A lower bound on the ¹P° energy of Ba⁵⁰⁺ from three moments of the distance between electrons

In Ba⁵⁰⁺, N = 6 electrons move around a fixed nucleus of charge Z = 56. In atomic units their nonrelativistic Hamiltonian is H = Σ h_i + Σ 1/r_ij, with h = −½∇² − Z/r and the second sum over the 15 pairs. We bound E, the lowest energy with total spin S = 0, orbital angular momentum L = 1 and odd parity, in the continuum and not just in a basis set. H conserves those and the z components of S and L, so we fix them all. States and levels of H always mean those of this sector. Working is shown rounded, but the final bounds have been verified in interval arithmetic from the exact integrals. Bounds on E are rounded outwards, and the windows between them come from the printed numbers. Some other working uses unrounded values, so its last digits may not match, and a number printed as zero may only be small.

Shells and pairs
The levels of h are −Z²/2n², which is −1568 for the K shell (1s) and −392 for the L shell (2s and 2p). Call everything orthogonal to them external, or X. There h ≥ −Z²/18 = −174.2. The lowest occupation of the shells is K²L⁴, with a one-electron energy of −(3/2)Z² = −4704. Its only ¹P° term comes from the configuration 1s² 2s 2p³.

The mean of any function of r₁₂ in a pair state is a combination of the direct and exchange radial integrals F^k and G^k of its k-th Legendre component. For Z = 1 these are:
integral | r₁₂ | 1/r₁₂ | 1/r₁₂²
F⁰(1s,1s) | 35/16 | 5/8 | 2/3
F⁰(1s,2s) | 1007/162 | 17/81 | 0.09007
G⁰(1s,2s) | −896/19683 | 16/729 | 512/10935
F⁰(1s,2p) | 2549/486 | 59/243 | 0.08833
G¹(1s,2p) | −896/2187 | 112/2187 | 256/3645
F⁰(2s,2s) | 2167/256 | 77/512 | 4/105
F⁰(2s,2p) | 2001/256 | 83/512 | 17/420
G¹(2s,2p) | −837/256 | 45/512 | 3/56
F⁰(2p,2p) | 1815/256 | 93/512 | 11/210
F²(2p,2p) | −165/256 | 45/512 | 2/21

They scale as 1/Z, Z and Z². Here are the pair states at Z = 56, with the mean number of pairs that the ¹P° term has in each.
pair | number | integrals | ⟨r₁₂⟩ | ⟨1/r₁₂⟩ | ⟨1/r₁₂²⟩
1s² ¹S | 1 | F⁰ | 0.03906 | 35.00 | 2091
1s2s ¹S | 1/2 | F⁰ + G⁰ | 0.1102 | 12.98 | 429.3
1s2s ³S | 3/2 | F⁰ − G⁰ | 0.1118 | 10.52 | 135.6
1s2p ¹P° | 3/2 | F⁰ + (1/3)G¹ | 0.09122 | 14.55 | 350.4
1s2p ³P° | 9/2 | F⁰ − (1/3)G¹ | 0.09610 | 12.64 | 203.6
2s² ¹S | 0 | F⁰ | 0.1512 | 8.422 | 119.5
2s2p ¹P° | 3/2 | F⁰ + (1/3)G¹ | 0.1201 | 10.72 | 182.9
2s2p ³P° | 3/2 | F⁰ − (1/3)G¹ | 0.1590 | 7.438 | 70.93
2p² ¹S | 2/3 | F⁰ + (2/5)F² | 0.1220 | 12.14 | 283.7
2p² ³P | 3/2 | F⁰ − (1/5)F² | 0.1289 | 9.188 | 104.5
2p² ¹D | 5/6 | F⁰ + (1/25)F² | 0.1261 | 10.37 | 176.2
The pairs 2s² ¹S and 2p² ¹S have the same symmetry. The element between them, −G¹(2s,2p)/√3, is 0.03371 for r₁₂ and −2.842 for 1/r₁₂.

The upper bound
Summed over the pairs, the repulsion is 35.00 + (1/2)·12.98 + (3/2)·10.52 + (3/2)·14.55 + (9/2)·12.64 + (3/2)·10.72 + (3/2)·7.438 + (2/3)·12.14 + (3/2)·9.188 + (5/6)·10.37 = 193.7, so the hydrogenic state has the energy −4510.3. With Z − q in place of Z in its orbitals, it has −(3/2)(Z² − q²) + 3.460(Z − q). That is least at q = 1.15, and gives E ≤ −4512.2. Hydrogenic orbitals with the separate charges 55.6 for 1s, 54.3 for 2s and 53.4 for 2p, made orthogonal in order of n, give E ≤ −4513.6.

A first lower bound
Bazley's inequality says that 1/r₁₂ ≥ Π(Π r₁₂ Π)⁻¹Π for any projector Π on pair states. For each pair we may choose Π according to where the other electrons are, since that commutes with everything that acts on the pair. Take Π to project on the KK, KL or LL pair states, whichever makes the number of K electrons 2. The resulting Hamiltonian conserves the occupation of the shells. With two K electrons, each pair within the K and L shells keeps a repulsion of 1/⟨r₁₂⟩. The exception is 2s² ¹S with 2p² ¹S, whose 2 × 2 matrix has to be inverted. That gives them 7.050 and 8.735, with −1.948 between them. All other pairs keep nothing.

In K²L⁴ the repulsion kept is 25.60 + (1/2)·9.075 + (3/2)·8.943 + (3/2)·10.96 + (9/2)·10.41 + (3/2)·8.325 + (3/2)·6.288 + (2/3)·8.735 + (3/2)·7.758 + (5/6)·7.927 = 152.8, which gives an energy of −4551.2. In K²L³X, the K and L electrons must have spin 1/2. Of such terms, 1s² 2s² 2p with 1s² 2p³ ²P° keeps the least repulsion, 25.60 + 9.075 + 3·8.943 + (1/2)·10.96 + (3/2)·10.41 + 7.050 + (1/2)·8.325 + (3/2)·6.288 = 103.2 in 1s² 2s² 2p, likewise 112.9 in 1s² 2p³, and −1.6 between them. The lower eigenvalue of that matrix is 103.0. In the same way, each other occupation that occurs in the sector has a floor under its energy.
occupation | one-electron energy ≥ | lowest term | repulsion kept | floor
K²L³X | −4486.2 | 1s² 2s² 2p with 1s² 2p³ ²P° | 103.0 | −4383.2
K²L²X² | −4268.4 | 1s² 2s² with 1s² 2p² ¹S | 68.1 | −4200.3
KL⁵ | −3528.0 | – | 0 | −3528.0
KL⁴X | −3310.2 | – | 0 | −3310.2
KL³X² | −3092.4 | – | 0 | −3092.4
L⁶ | −2352.0 | – | 0 | −2352.0
L⁵X | −2134.2 | – | 0 | −2134.2
L⁴X² | −1916.4 | – | 0 | −1916.4
Of the remaining occupations that symmetry doesn't rule out, K²LX³ has the lowest floor, −4007.1.
Every floor is higher, so E ≥ −4551.2.

Spending the spare energy
The other occupations have energy to spare, and we can trade it for more repulsion in the lowest one. Write V = 1/r₁₂, W = Π(Π r₁₂ Π)⁻¹Π and Q = 1 − Π. Bazley's inequality loses Δ = ΠVΠ − W. For any operator Y, expanding (1 − r₁₂Y)†V(1 − r₁₂Y) ≥ 0 gives V ≥ Y + Y† − Y†r₁₂Y. With Y = (1 − τ)W + τVΠ, that is V ≥ ΠVΠ − (1 − τ)²Δ + τ(QVΠ + ΠVQ). The last term takes the pair out of Π, and we remove it by completing a square with any κ > 0:
V ≥ ΠVΠ − (1 − τ)²Δ − τ²σ²/κ − κQ, where σ² = ΠV²Π − (ΠVΠ)².
The best τ is Δκ/(Δκ + σ²), which recovers τΔ. In return, a pair that is outside Π now attracts with strength κ. We use this only where the other electrons' shells are those of K²L⁴ less a pair in Π, with its own κ and τ for KK, KL and LL pairs, and keep Bazley's inequality elsewhere.

For example, 1s2p ³P° has Δ = 12.64 − 1/0.09610 = 2.23 and σ² = 203.6 − 12.64² = 43.8. For small κ a class of pairs recovers about κΔ²/σ². Summed over the pairs:
pairs | Δ | σ² | Δ²/σ²
KK | 9.40 | 866 | 0.10
KL | 19.8 | 573 | 0.68
LL | 11.8 | 298 | 0.46

Each other occupation pays for every pair whose removal leaves the same shells as removing a pair from K²L⁴. Its spare energy, the height of its floor above −4551.2, has to cover both that payment and the gain in the bound.
occupation | spare energy | payment
K²L³X | 168.0 | 2κ_KL + 3κ_LL
K²L²X² | 350.9 | κ_LL
KL⁵ | 1023 | 5κ_KK + 10κ_KL
KL⁴X | 1241 | κ_KK + 4κ_KL
KL³X² | 1459 | κ_KL
L⁶ | 2199 | 15κ_KK
L⁵X | 2417 | 5κ_KK
L⁴X² | 2635 | κ_KK

The occupation with the least to spare for each payment is K²L³X. A unit of its spare energy buys at first 0.68/2 = 0.34 from KL pairs or 0.46/3 = 0.15 from LL pairs. It pays nothing for KK pairs, so only the other occupations limit κ_KK. We optimize the prices in several forms, to two digits, and note which occupation has the least left over.
form | κ_KK | κ_KL | κ_LL | least left over | gain
all equal | 29 | 29 | 29 | K²L³X | 18.4
only KK pairs | 140 | 0 | 0 | L⁶ | 5.7
only KK and KL pairs | 71 | 65 | 0 | KL⁵ | 17.8
only KK and LL pairs | 140 | 0 | 51 | K²L³X | 13.5
all free | 120 | 38 | 23 | K²L³X | 22.1

The proof
KK pairs: σ²/κ is 866/120 = 7.21, so take τ = 0.57 ≈ 9.40/(9.40 + 7.21). The loss is 0.43²·9.40 + 0.57²·7.21 = 4.08.
KL pairs: σ²/κ is 573/38 = 15.1, so take τ = 0.57 ≈ 19.8/(19.8 + 15.1). The loss is 0.43²·19.8 + 0.57²·15.1 = 8.55.
LL pairs: σ²/κ is 298/23 = 13.0, so take τ = 0.48 ≈ 11.8/(11.8 + 13.0). The loss is 0.52²·11.8 + 0.48²·13.0 = 6.17.
So K²L⁴ keeps a repulsion of 193.7 − 18.8 = 174.9, for an energy of −4529.1. After paying, the lowest other floors are −4383.2 − 2·38 − 3·23 = −4528.2 for K²L³X, −3528.0 − 5·120 − 10·38 = −4508.0 for KL⁵ and −4200.3 − 23 = −4223.3 for K²L²X².

Result
−4529.1 ≤ E ≤ −4513.6. The window of 15.5 is 8.0% of the hydrogenic state's repulsion, where Bazley's inequality alone left 37.6.